The three lowest ³Pᵉ levels of C⁴⁺, with all forces screened at κ = 0.1

Two electrons move in continuous space around a fixed nucleus of charge 6. In atomic units,
H = p₁²/2 + p₂²/2 − 6exp(−0.1r₁)/r₁ − 6exp(−0.1r₂)/r₂ + exp(−0.1r₁₂)/r₁₂.
The ³Pᵉ sector has L = 1, even parity and antisymmetry in the positions of 1 and 2. It has no s orbitals, so its continuum starts at E∞, the screened 2p energy of C⁵⁺. Enclose its lowest levels E₁ ≤ E₂ ≤ E₃, relative to the binding energies Bₖ = E∞ − Eₖ, taking the bound on E₄ from a homotopy.

Bounds and the final ranges are rounded outwards (lower ends down, upper ends up), but Ritz values along the path to the nearest. Gaps, shortfalls and margins come from the printed numbers, unless stated otherwise.

The start. Dropping exp(−0.1r₁₂)/r₁₂ leaves H(0), two electrons in −6exp(−0.1r)/r. Counting nodes in interval arithmetic gives −3.924226701 ≤ E∞ ≤ −3.924226700. Every other orbital with l ≥ 1 lies above −1.5, and twice that exceeds E∞, so below E∞ one electron stays in 2p. Screening raises a level by between 0 and 0.6:
orbital | Coulomb | screened ≥ | Coulomb + 0.6
2p | −4.50000 | −3.92423 | −3.90000
3p | −2.00000 | −1.45817 | −1.40000
4p | −1.12500 | −0.62670 | −0.52500
5p | −0.72000 | −0.27216 | −0.12000
6p | −0.50000 | −0.10711 | 0.10000
7p | −0.36735 | −0.03184 | 0.23265
Adding E∞, the lowest ³Pᵉ levels of H(0) are at least −7.8485 (2p²), −5.3824 (2p3p), −4.5510 (2p4p), −4.1964 (2p5p), −4.0314 (2p6p) and −3.9561 (2p7p).

The homotopy. H(t) = H(0) + t exp(−0.1r₁₂)/r₁₂ increases with t, so a lower bound on a level holds for all later t. Each step picks a t at which level j is still under the known bound ρ on level j + 1, and bounds level j by Temple's inequality, Eⱼ ≥ ⟨H⟩ − σ²/(ρ − ⟨H⟩), for a function of 93 terms with variance σ². It starts from H(0)'s level 6, and rounds each bound down:
t | known | ⟨H(t)⟩ | σ² | new
1 | E₆ ≥ −3.9561 | −3.97571 | 3.30e-6 | E₅ ≥ −3.9759
1 | E₅ ≥ −3.9759 | −4.07902 | 4.57e-4 | E₄ ≥ −4.0835
So the index falls from 6 to 4, and that level's Ritz value at t = 1 is −4.0834.

The lowest Ritz values along the path, in the homotopy's space of 93 terms:
t | E₁ | E₂ | E₃ | E₄ | E₅
0 | −7.8485 | −5.3824 | −4.5509 | −4.1964 | −4.0313
0.25 | −7.6291 | −5.2642 | −4.4920 | −4.1654 | −4.0156
0.5 | −7.4146 | −5.1506 | −4.4358 | −4.1363 | −4.0010
0.75 | −7.2049 | −5.0416 | −4.3822 | −4.1089 | −3.9877
1 | −7.0001 | −4.9374 | −4.3313 | −4.0834 | −3.9757

Temple and Lehmann. Take the bound on E₄ as ρ = −4.0835. No level lies between E₃ and ρ, so (H − E₃)(H + 4.0835) ≥ 0. Any ψ with ⟨H⟩ < −4.0835 and variance σ² then gives E₃ ≥ ⟨H⟩ − σ²/(−4.0835 − ⟨H⟩). Temple's bound uses the third Rayleigh–Ritz function, and Lehmann's the function that maximizes the right-hand side, among
ψ = AP(Ω) exp(−3r₁ − 1.6r₂) + AP(Ω − 2) exp(−4.5r₁ − 4.5r₂) − (1 ↔ 2),
where wⱼ = xⱼ + iyⱼ, A = w₁z₂ − z₁w₂, and each P(n) is any polynomial of degree n in r₁, r₂, r₁₂ (absent for n < 0). The table gives the Ritz upper bound, that function's variance, the two lower bounds, and the gap from Lehmann to Ritz.
Ω | terms | Ritz | σ² | Temple | Lehmann | gap/B₃ | seconds
1 | 4 | −2.08 | 7.79 | – | – | – | 0.1
2 | 11 | −4.22 | 0.378 | −7.0 | −4.95 | 1.8 | 0.2
3 | 23 | −4.321 | 0.0459 | −4.52 | −4.348 | 0.066 | 0.5
4 | 42 | −4.3304 | 0.00690 | −4.359 | −4.3324 | 0.0049 | 0.9
5 | 69 | −4.33125 | 5.74e-4 | −4.3336 | −4.33138 | 3.2e-4 | 2
6 | 106 | −4.3313084 | 4.58e-5 | −4.33150 | −4.3313174 | 2.2e-5 | 4
7 | 154 | −4.33131159 | 2.59e-6 | −4.331323 | −4.33131231 | 1.8e-6 | 7
Up to Ω = 1 the Ritz value exceeds −4.0835, so no lower bound is given. At Ω = 3, by the unrounded values, Lehmann gives up about 0.0070 in ⟨H⟩ to cut σ² from 0.0459 to 0.00773. Interval arithmetic certifies −4.33131231 ≤ E₃ ≤ −4.33131159, and the upper bound gives the scale B₃ ≈ 0.4071.

A certificate of 10 terms:
ψ = (1 − 1.35r₂ + 0.501r₂² + 0.0299r₁r₁₂ − 0.189r₂³ − 0.00724r₁r₂r₁₂ − 0.0503r₁²r₁₂ + 0.0494r₂⁴ + 0.0158r₁²r₂r₁₂) A exp(−3r₁ − 1.6r₂) + (1.15r₂r₁₂) A exp(−4.5r₁ − 4.5r₂) − (1 ↔ 2)
has ⟨H⟩ ≈ −4.3284 and σ² ≈ 0.00325. Subtracting 0.00325/0.2449 gives E₃ ≥ −4.342, which is 0.026 B₃ short of the upper bound. Refitting without each term in turn, with unrounded coefficients, multiplies the shortfall by 23, 17, 4.4, 1.2, 3.4, 1.1, 1.8, 11, 1.5, 4.3.

Uncertified moments of three trial functions for E₃, where a cusp is the mean logarithmic slope of ψ/A at contact:
function | Ritz, Ω = 3 | Lehmann, Ω = 3 | Ritz, Ω = 7
⟨r₁⟩ = ⟨r₂⟩ | 2.551 | 2.423 | 2.744
⟨r₁₂⟩ | 4.367 | 4.123 | 4.746
⟨1/r₁₂⟩ | 0.3004 | 0.3296 | 0.2780
cusp in r₁ (Kato's value: −3) | −2.980 | −3.007 | −3.000
cusp in r₁₂ (Kato's value: 0.25) | 0.129 | 0.181 | 0.247

Level 2. The lower bound on E₃, rounded down, now serves as ρ = −4.332, with
ψ = AP(Ω) exp(−3r₁ − 2.2r₂) + AP(Ω − 2) exp(−4.5r₁ − 4.5r₂) − (1 ↔ 2).
Ω | terms | Ritz | σ² | Temple | Lehmann | gap/B₂ | seconds
1 | 4 | −4.78 | 0.472 | −5.9 | −5.73 | 0.94 | 0.07
2 | 11 | −4.929 | 0.0539 | −5.020 | −4.950 | 0.021 | 0.2
3 | 23 | −4.93698 | 0.00432 | −4.9442 | −4.9382 | 0.0012 | 0.4
4 | 42 | −4.937390 | 1.99e-4 | −4.93772 | −4.937487 | 9.6e-5 | 0.6
5 | 69 | −4.937401 | 1.332e-5 | −4.937424 | −4.937413 | 1.2e-5 | 2
6 | 106 | −4.9374018 | 1.06e-6 | −4.9374036 | −4.9374031 | 1.3e-6 | 4
At Ω = 2, by the unrounded values, Lehmann gives up about 0.0076 in ⟨H⟩ to cut σ² from 0.0539 to 0.0161. So −4.9374031 ≤ E₂ ≤ −4.9374018, and the upper bound gives the scale B₂ ≈ 1.013.

A certificate of 9 terms:
ψ = (1 − 0.63r₁ + 0.16r₁₂ − 0.49r₂² + 0.36r₁r₂ − 0.094r₁² − 0.13r₂r₁₂ − 0.03r₂⁴ − 0.013r₁r₂²r₁₂) A exp(−3r₁ − 2.2r₂) − (1 ↔ 2)
has ⟨H⟩ ≈ −4.93666 and σ² ≈ 0.00256. Subtracting 0.00256/0.60466 gives E₂ ≥ −4.9409, which is 0.0035 B₂ short of the upper bound. Refitted without each term in turn, the shortfall grows by factors of 84, 17, 12, 18, 7.4, 1.7, 6.5, 4.1, 2.3.

What mattered for E₂. With the space at Ω = 5 restricted in one way at a time, the unrounded bounds lie this far from the unrounded Ritz value at Ω = 6, in units of B₂:
restriction | terms | Ritz above | Lehmann below
full space | 69 | 4.1e-7 | 1.0e-5
without exp(−4.5r₁ − 4.5r₂) | 56 | 2.6e-6 | 6.0e-5
no r₁₂ in P | 27 | 0.0027 | 0.024
even powers of r₁₂ in P | 42 | 1.9e-4 | 0.010
P linear in r₁₂ | 46 | 2.6e-5 | 9.6e-4
P quadratic in r₁₂ | 58 | 1.0e-6 | 5.3e-5

Level 1. The lower bound on E₂, rounded down, now serves as ρ = −4.94, with
ψ = AP(Ω) exp(−3r₁ − 3r₂) + AP(Ω − 2) exp(−6.6r₁ − 6.6r₂) − (1 ↔ 2).
Ω | terms | Ritz | σ² | Temple | Lehmann | gap/B₁ | seconds
0 | 1 | −6.958 | 0.239 | −7.08 | −7.08 | 0.040 | 0.04
1 | 3 | −6.9973 | 0.0298 | −7.012 | −7.0059 | 0.0028 | 0.06
2 | 8 | −7.00000 | 0.00171 | −7.00084 | −7.00068 | 2.2e-4 | 0.2
3 | 16 | −7.000049 | 3.23e-4 | −7.00021 | −7.00017 | 3.9e-5 | 0.5
5 | 47 | −7.0000581 | 1.08e-5 | −7.0000634 | −7.0000615 | 1.1e-6 | 2
So −7.0000615 ≤ E₁ ≤ −7.0000581, and the upper bound gives the scale B₁ ≈ 3.076.

A certificate of 8 terms:
ψ = (1 + 0.18r₁₂ + 0.21r₂² − 0.1r₁r₂ + 0.18r₂r₁₂ − 0.085r₁₂² − 0.069r₂²r₁₂ + 0.015r₁₂³) A exp(−3r₁ − 3r₂) − (1 ↔ 2)
has ⟨H⟩ ≈ −6.999609 and σ² ≈ 0.001586. Subtracting 0.001586/2.059609 gives E₁ ≥ −7.00038, which is 1.0e-4 B₁ short of the upper bound. Refitted without each term in turn, the shortfall grows by factors of 730, 17, 15, 6.4, 4.0, 5.0, 2.3, 2.2.

Where the slack in E₁ is. By quadrature, each range of the larger distance holds these shares of the Ritz function's probability and variance:
max(r₁, r₂) | probability at Ω = 3 | σ² at Ω = 2 | σ² at Ω = 3
below 0.3 | 0.1% | 4.2% | 2.1%
0.3 to 0.7 | 12.5% | 30.2% | 43.2%
0.7 to 1 | 30.3% | 14.8% | 27.8%
1 to 3 | 57.0% | 50.5% | 26.1%
above 3 | 0.1% | 0.3% | 0.8%

What the starting level buys:
start at t = 0 | steps in t | E₄ ≥ | margin over E₃'s upper bound, in B₃
E₄ ≥ −4.1964 | none | −4.1964 | 0.33
E₅ ≥ −4.0314 | 1 | −4.0836 | 0.61
E₆ ≥ −3.9561 | 1, 1 | −4.0835 | 0.61

What follows. One unit of energy is about 27.211 eV, and the approximate values come from the lower ends. The last 2 columns show how far each lower bound falls short of the best upper one, divided by that level's scale.
k | Bₖ | ≈ Bₖ in eV | H(0) | Lehmann
1 | 3.0758313 to 3.0758348 | 83.7 | 0.28 | 1.1e-6
2 | 1.0131750 to 1.0131764 | 27.6 | 0.44 | 1.3e-6
3 | 0.40708488 to 0.40708561 | 11.1 | 0.54 | 1.8e-6
The fourth ³Pᵉ level is bound by at most 0.16.